Do 5fπ and 6gσ cross in LiHe⁴⁺?

An electron in ℝ³ has H = −½Δ − 3/r_A − 2/r_B in atomic units, with A and B fixed R apart. In ξ = (r_A+r_B)/R and η = (r_B−r_A)/R, the level 5fπ has axial angular momentum m = 1, one node in ξ and 2 nodes in η, and 6gσ has m = 0, one node in ξ and 4 nodes in η (the names are those of the united atom). Are their energies E(R) ever equal?

Bounds are rounded outwards (lower ones down, upper ones up). The column "apart by at least" and the percentage come from the printed bounds.

5fπ starts from charge 5's 5f as −1/2 − (1/175)R². 3pπ, 4dπ and 5fπ never cross, so at large R they end at −1/2 (n = 3 on A), −9/32 (n = 4 on A) and −2/9 (n = 3 on B), 5fπ with parabolic numbers n₁ = 1, n₂ = 0. There it is about −2/9 − 3/R + 27/(4R²).
6gσ starts from charge 5's 6g as −25/72 − 0.002004R². 2sσ, 3pσ, 4dσ, 5fσ and 6gσ never cross, so at large R they end at −9/8 (n = 2 on A), −1/2 (n = 2 on B), −1/2 (n = 3 on A), −9/32 (n = 4 on A) and −2/9 (n = 3 on B), 6gσ with parabolic numbers n₁ = 1, n₂ = 1. There it is about −2/9 − 3/R.
These series put 5fπ lower at small R and 6gσ lower at large R.

With E = −2p²/R², 2r_Ar_B(H−E) is the sum of X = −∂(ξ²−1)∂ + m²/(ξ²−1) + p²(ξ²−1) − 5Rξ on ξ > 1 and Y = −∂(1−η²)∂ + m²/(1−η²) + p²(1−η²) − Rη on |η| < 1. 5fπ pairs X's second eigenvalue α with Y's third β, and 6gσ the second with the fifth. As α + β grows with p and vanishes at the level, a level is above a trial energy exactly when its α + β > 0 there. On Laguerre and Legendre series, X and Y are diagonal plus a sum of squares. Dropping the squares beyond a cut gives exact floors under α and β, and zeroing the coefficients beyond it gives ceilings.
At R = 8 and p = 3.9, 5fπ has α ≤ −21.6 and β ≤ 20.8, so α + β ≤ −0.8; 6gσ has α ≥ −28.0 and β ≥ 28.2, so α + β ≥ 0.2. So 5fπ < −2(3.9/8)² < 6gσ.
At R = 12 and p = 5.6, 5fπ has α ≥ −29.2 and β ≥ 29.5, so α + β ≥ 0.3; 6gσ has α ≤ −38.4 and β ≤ 37.4, so α + β ≤ −1. So 6gσ < −2(5.6/12)² < 5fπ.
Hence they cross between 8 and 12. At 12, cuts at N Laguerre and L Legendre terms give:
N | L | 6gσ | 5fπ | apart by at least | time
3 | 6 | [−0.535, −0.417] | [−0.441, −0.428] | overlap | 10 ms
3 | 8 | [−0.465, −0.442] | [−0.435, −0.430] | 0.007 | 10 ms
4 | 10 | [−0.4472, −0.4463] | [−0.4317, −0.4316] | 0.0146 | 10 ms

Bisecting [8, 12], with cuts that enclose each level to 1/30 of their difference before rounding:
R | 5fπ | 6gσ | lower | N, L (each the larger of the two levels')
10 | [−0.4584, −0.4583] | [−0.4632, −0.4630] | 6gσ | 4, 11
9 | [−0.4727, −0.4726] | [−0.4690, −0.4688] | 5fπ | 5, 10
9.5 | [−0.46539, −0.46537] | [−0.46628, −0.46626] | 6gσ | 5, 11
9.2 | [−0.4698, −0.4696] | [−0.4680, −0.4678] | 5fπ | 5, 11
9.4 | [−0.466810, −0.466809] | [−0.466838, −0.466836] | 6gσ | 5, 12
9.3 | [−0.46828, −0.46824] | [−0.46739, −0.46737] | 5fπ | 5, 11
9.35 | [−0.46754, −0.46752] | [−0.46712, −0.46711] | 5fπ | 5, 11
9.38 | [−0.46710, −0.46709] | [−0.46695, −0.46694] | 5fπ | 5, 12
A crossing lies in [9.38, 9.4], a range of 0.21%. The product RE falls as R grows, by the virial theorem, so the energy there is between 9.4×(−0.46681)/9.38 ≥ −0.4679 and 9.38×(−0.46709)/9.4 ≤ −0.4660, using long cuts for 5fπ's floor at 9.4 and its ceiling at 9.38.

There, uncertified, 5fπ has kinetic energy 0.332, ⟨ξ⟩ = 1.52 and ⟨η⟩ = −0.15 in its eigenfunctions of X and Y, and 6gσ has 0.415, 1.42 and −0.09, so the slopes differ by 0.083/9.38 ≈ 0.0088.

Since RE falls, on a stretch [x, y] the difference 5fπ − 6gσ is at least (y × 5fπ's floor at y − x × 6gσ's ceiling at x)/y:
on [24.13, 25], (24.13×0.346 − 25×0.3321)/25 ≥ 0.00185;
on [23.22, 24.13], (23.22×0.35 − 24.13×0.336)/24.13 ≥ 0.000800;
on [22.28, 23.22], (22.28×0.356 − 23.22×0.34)/23.22 ≥ 0.00158;
on [21.3, 22.28], (21.3×0.362 − 22.28×0.345)/22.28 ≥ 0.00107;
on [20.3, 21.3], (20.3×0.369 − 21.3×0.35)/21.3 ≥ 0.00167;
on [19.3, 20.3], (19.3×0.377 − 20.3×0.355)/20.3 ≥ 0.00342;
on [18.2, 19.3], (18.2×0.386 − 19.3×0.362)/19.3 ≥ 0.00200;
on [12, 12.11], (12×0.446 − 12.11×0.431)/12.11 ≥ 0.0109.
With 7 more such stretches, not shown, that excludes a crossing from 12 to 25.